A lower bound worked in full for CH₃S with C–H1 at 2.2 Å, (3e, 3o)

The model geometry is Cs, with these bond lengths in Å: C–S 1.79; C–H1, C–H3 1.10; C–H2 1.10. Angles: H1–C–H2 108°, H1–C–H3 110°, H2–C–S 107°. From there C–H1 is set to 2.2 Å, the pieces moving rigidly. H is the Coulomb Hamiltonian of 3 electrons in the 3 natural orbitals of a doublet CASSCF/cc-pVDZ solution, with 11 inner orbitals kept full.

Orbitals (main atomic weights):
1: σ(C–H1); H1 1s 52%, C 2p 39%
2: S 3p
3: σ*(C–H1); H1 1s 48%, C 2p 40%

With E_pq = Σ_σ a†_pσ a_qσ, and leaving out the constant energy of the nuclei and inner orbitals, H = Σ h_pq E_pq + ½ Σ (pq|rs)(E_pq E_rs − δ_qr E_ps). The integrals below, rounded to whole millihartrees (mEh), define this finite model, whose lower bounds say nothing about the continuum. Those not related to them by permutation symmetry are zero.
h₁₁ = −995, h₂₂ = −848, h₃₃ = −851, h₁₂ = −1, h₁₃ = 19, h₂₃ = 4
(11|11) = 433, (22|22) = 468, (33|33) = 460, (11|22) = 205, (11|33) = 438, (22|33) = 213
(12|12) = 2, (13|13) = 172, (23|23) = 2
(11|12) = −7, (11|13) = 26, (11|23) = −5, (12|13) = −5, (12|22) = 8, (12|23) = −1, (12|33) = −7, (13|22) = −53, (13|23) = −6, (13|33) = 15, (22|23) = 7, (23|33) = −5

Enclose its lowest doublet energy E by a trial state and a certificate short enough to check.

Energy bounds are rounded outwards (lower ones down, upper ones up), and floors on eigenvalues and the certificate's constant are rounded down. Gaps come from the printed energies.

The determinant Φ with occupations |210⟩ has E₀ = 2h₁₁ + h₂₂ + (11|11) + 2(11|22) − (12|12) = −1997. These orthogonal functions have its spin:
E₃₁²Φ/2, with coupling to Φ (13|13) = 172, lies −2h₁₁ + 2h₃₃ − (11|11) + (33|33) − 2(11|22) + 2(22|33) + (12|12) − (23|23) = 331 above it
On Φ and these, H − E₀ has the lower triangle [0; 172, 331]. The coefficients 1, −0.43 give E ≤ −1997 − 86.7181/1.1849 ≤ −2070.18. Full CI, which is numerically exact, gives E ≤ −2070.540, so the correlation energy E₀ − E is 73.540 mEh.

On 3 electrons, H is a sum over pairs of K = (h + h′)/2 + v, where h and h′ act on the pair's two electrons and v is their repulsion. A doublet has on average 1.5 singlet and 1.5 triplet pairs. Each costs at least K's lowest eigenvalue for its spin (the D condition). The normalized pair 11 has 2×(−995)/2 + 433 = −562.0, and 12 has (−995 − 848)/2 + 205 ± 2. Here are K's blocks, as rounded lower triangles, each with a floor on its eigenvalues that was proved by exact elimination.
Singlet 11, 12, 13, 22, 23, 33: [−562.0; −10.6, −714.5; 50.2, −8.0, −313.0; 2.0, 10.6, −1.4, −380.0; −7.1, −44.5, −13.5, 12.7, −634.5; 172.0, −8.5, 34.6, 2.0, −4.2, −391.0] ≥ −736.2
Triplet 12, 13, 23: [−718.5; 2.0, −657.0; 42.5, −1.5, −638.5] ≥ −737.0
So E ≥ −1.5×736.2 − 1.5×737.0 = −2209.8, a gap of 189% of the correlation energy.

Holes give the Q condition. The full shell has the Fock elements F₁₁ = −995 + 433 + 2×205 − 2 + 2×438 − 172 = 550, F₂₂ = −848 + 468 + 2×205 − 2 + 2×213 − 2 = 452, F₃₃ = −851 + 460 + 2×438 − 172 + 2×213 − 2 = 737, F₁₂ = −8, F₁₃ = −45 and F₂₃ = 1, and the energy tr(h + F) = −955. Its 3 holes have −F for h and the same repulsion, and form 1.5 singlet and 1.5 triplet pairs.
Singlet 11, 12, 13, 22, 23, 33: [−117.0; −4.2, −294.0; 68.6, −10.5, −33.5; 2.0, 17.0, −1.4, 16.0; −7.1, −31.5, −9.0, 9.2, −379.5; 172.0, −8.5, 53.0, 2.0, −7.8, −277.0] ≥ −393.5
Triplet 12, 13, 23: [−298.0; −0.5, −377.5; 29.5, 3.0, −383.5] ≥ −393.3
So E ≥ −955 − 1.5×393.5 − 1.5×393.3 = −2135.2, a gap of 88%.

Subtracting squares first does better. Let γ_pq = ⟨E_pq⟩ and Γ_pq,rs = Σ_στ ⟨a†_pσ a†_qτ a_sτ a_rσ⟩ = Γ_qp,sr = Γ_rs,pq in a real state, so that ⟨H⟩ = Σ h_pq γ_pq + ½ Σ (pr|qs) Γ_pq,rs. ‖B‖² is ⟨B†B⟩ summed over any spin components, P†_pq = a†_p↑a†_q↓ + a†_q↑a†_p↓ (one term if p = q), and σ_pq = a†_p σ a_q with Pauli's matrices.
s₁ = ‖P†₁₁ + 0.57P†₁₃ + 0.43P†₃₃ − 0.04P†₁₂‖² = 1.8379 − 1.3265γ₁₁ − 0.0016γ₂₂ − 0.5098γ₃₃ + 0.08γ₁₂ − 1.6302γ₁₃ + 0.0456γ₂₃ + 0.5Γ₁₁,₁₁ + 0.0016Γ₁₂,₁₂ + 0.0016Γ₁₂,₂₁ + 0.3249Γ₁₃,₁₃ + 0.3249Γ₁₃,₃₁ + 0.09245Γ₃₃,₃₃ − 0.08Γ₁₁,₁₂ + 1.14Γ₁₁,₁₃ + 0.43Γ₁₁,₃₃ − 0.0456Γ₁₂,₁₃ − 0.0456Γ₁₂,₃₁ − 0.0344Γ₁₂,₃₃ + 0.4902Γ₁₃,₃₃
s₂ = ‖P†₂₂ + 0.04P†₁₂‖² = 1.0032 − 0.0016γ₁₁ − 1.0016γ₂₂ − 0.08γ₁₂ + 0.0016Γ₁₂,₁₂ + 0.0016Γ₁₂,₂₁ + 0.5Γ₂₂,₂₂ + 0.08Γ₁₂,₂₂
s₃ = ‖σ₁₃ − 0.42σ₃₁ + 0.04σ₂₁ + 0.04σ₂₂‖² = 0.534γ₁₁ + 0.0048γ₂₂ + 3γ₃₃ + 0.0096γ₁₂ − 0.0032Γ₁₂,₁₂ − 0.0016Γ₁₂,₂₁ − 2.3528Γ₁₃,₁₃ − 1.1764Γ₁₃,₃₁ − 0.0048Γ₂₂,₂₂ − 0.24Γ₁₁,₂₃ + 2.52Γ₁₁,₃₃ + 0.0672Γ₁₂,₁₃ − 0.0096Γ₁₂,₂₂ − 0.0928Γ₁₂,₂₃ + 0.0336Γ₁₂,₃₁ − 0.0464Γ₁₂,₃₂
s₄ = ‖P†₁₃ − 0.48P†₁₁ − 0.21P†₃₃ − 0.05P†₁₂‖² = 2.2795 − 1.2329γ₁₁ − 0.0025γ₂₂ − 1.0441γ₃₃ − 0.048γ₁₂ + 1.38γ₁₃ + 0.1γ₂₃ + 0.1152Γ₁₁,₁₁ + 0.0025Γ₁₂,₁₂ + 0.0025Γ₁₂,₂₁ + Γ₁₃,₁₃ + Γ₁₃,₃₁ + 0.02205Γ₃₃,₃₃ + 0.048Γ₁₁,₁₂ − 0.96Γ₁₁,₁₃ + 0.1008Γ₁₁,₃₃ − 0.1Γ₁₂,₁₃ − 0.1Γ₁₂,₃₁ + 0.021Γ₁₂,₃₃ − 0.42Γ₁₃,₃₃

In ⟨H⟩ − 115.8s₁ − 176.4s₂ − 25.4s₃ − 12s₄, these coefficients change:
constant: −1.8379×115.8 − 1.0032×176.4 − 2.2795×12 ≥ −417.15
γ₁₁: −995 + 1.3265×115.8 + 0.0016×176.4 − 0.534×25.4 + 1.2329×12 ≈ −839.88
γ₂₂: −848 + 0.0016×115.8 + 1.0016×176.4 − 0.0048×25.4 + 0.0025×12 ≈ −671.22
γ₃₃: −851 + 0.5098×115.8 − 3×25.4 + 1.0441×12 ≈ −855.64
γ₁₂: −2 − 0.08×115.8 + 0.08×176.4 − 0.0096×25.4 + 0.048×12 ≈ 3.18
γ₁₃: 38 + 1.6302×115.8 − 1.38×12 ≈ 210.22
γ₂₃: 8 − 0.0456×115.8 − 0.1×12 ≈ 1.52
Γ₁₁,₁₁: 216.5 − 0.5×115.8 − 0.1152×12 ≈ 157.22
Γ₁₂,₁₂: 205 − 0.0016×115.8 − 0.0016×176.4 + 0.0032×25.4 − 0.0025×12 ≈ 204.58
Γ₁₂,₂₁: 2 − 0.0016×115.8 − 0.0016×176.4 + 0.0016×25.4 − 0.0025×12 ≈ 1.54
Γ₁₃,₁₃: 438 − 0.3249×115.8 + 2.3528×25.4 − 12 ≈ 448.14
Γ₁₃,₃₁: 172 − 0.3249×115.8 + 1.1764×25.4 − 12 ≈ 152.26
Γ₂₂,₂₂: 234 − 0.5×176.4 + 0.0048×25.4 ≈ 145.92
Γ₃₃,₃₃: 230 − 0.09245×115.8 − 0.02205×12 ≈ 219.03
Γ₁₁,₁₂: −14 + 0.08×115.8 − 0.048×12 ≈ −5.31
Γ₁₁,₁₃: 52 − 1.14×115.8 + 0.96×12 ≈ −68.49
Γ₁₁,₂₃: −10 + 0.24×25.4 ≈ −3.9
Γ₁₁,₃₃: 172 − 0.43×115.8 − 2.52×25.4 − 0.1008×12 ≈ 56.99
Γ₁₂,₁₃: −10 + 0.0456×115.8 − 0.0672×25.4 + 0.1×12 ≈ −5.23
Γ₁₂,₂₂: 16 − 0.08×176.4 + 0.0096×25.4 ≈ 2.13
Γ₁₂,₂₃: −2 + 0.0928×25.4 ≈ 0.36
Γ₁₂,₃₁: −10 + 0.0456×115.8 − 0.0336×25.4 + 0.1×12 ≈ −4.37
Γ₁₂,₃₂: −106 + 0.0464×25.4 ≈ −104.82
Γ₁₂,₃₃: −12 + 0.0344×115.8 − 0.021×12 ≈ −8.27
Γ₁₃,₃₃: 30 − 0.4902×115.8 + 0.42×12 ≈ −21.73
Sharing each, unrounded, among its equal moments gives new integrals, and a new K.
Singlet 11, 12, 13, 22, 23, 33: [−525.44; −2.63, −549.42; 25.89, −4.42, −247.36; 2.00, 2.63, −1.41, −379.38; −2.76, 0.32, −12.20, 10.44, −548.43; 56.99, −5.85, 58.96, 2.00, −6.53, −417.58] ≥ −550.06
Triplet 12, 13, 23: [−552.51; −0.05, −551.88; 0.03, −0.20, −552.43] ≥ −552.53
So E ≥ −417.15 − 1.5×550.06 − 1.5×552.53 ≥ −2071.04, a gap of 0.68%, and with the short trial state −2071.04 ≤ E ≤ −2070.18.

What each square buys, with the weights optimized afresh each time:
square | E ≥ with those up to it | E ≥ with all but it
s₁ | −2134.4 | −2145.3
s₂ | −2085.6 | −2134.4
s₃ | −2073.8 | −2074.5
s₄ | −2071.0 | −2073.8

A semidefinite program over all squares of aa, a†a† and a†a (DQG) certifies −2070.620 (a gap of 0.11%, in 0.02 s). Adding T1 and T2′, the sums of two squares of cubic operators whose three-electron terms cancel, gives −2070.541 (exact but for rounding).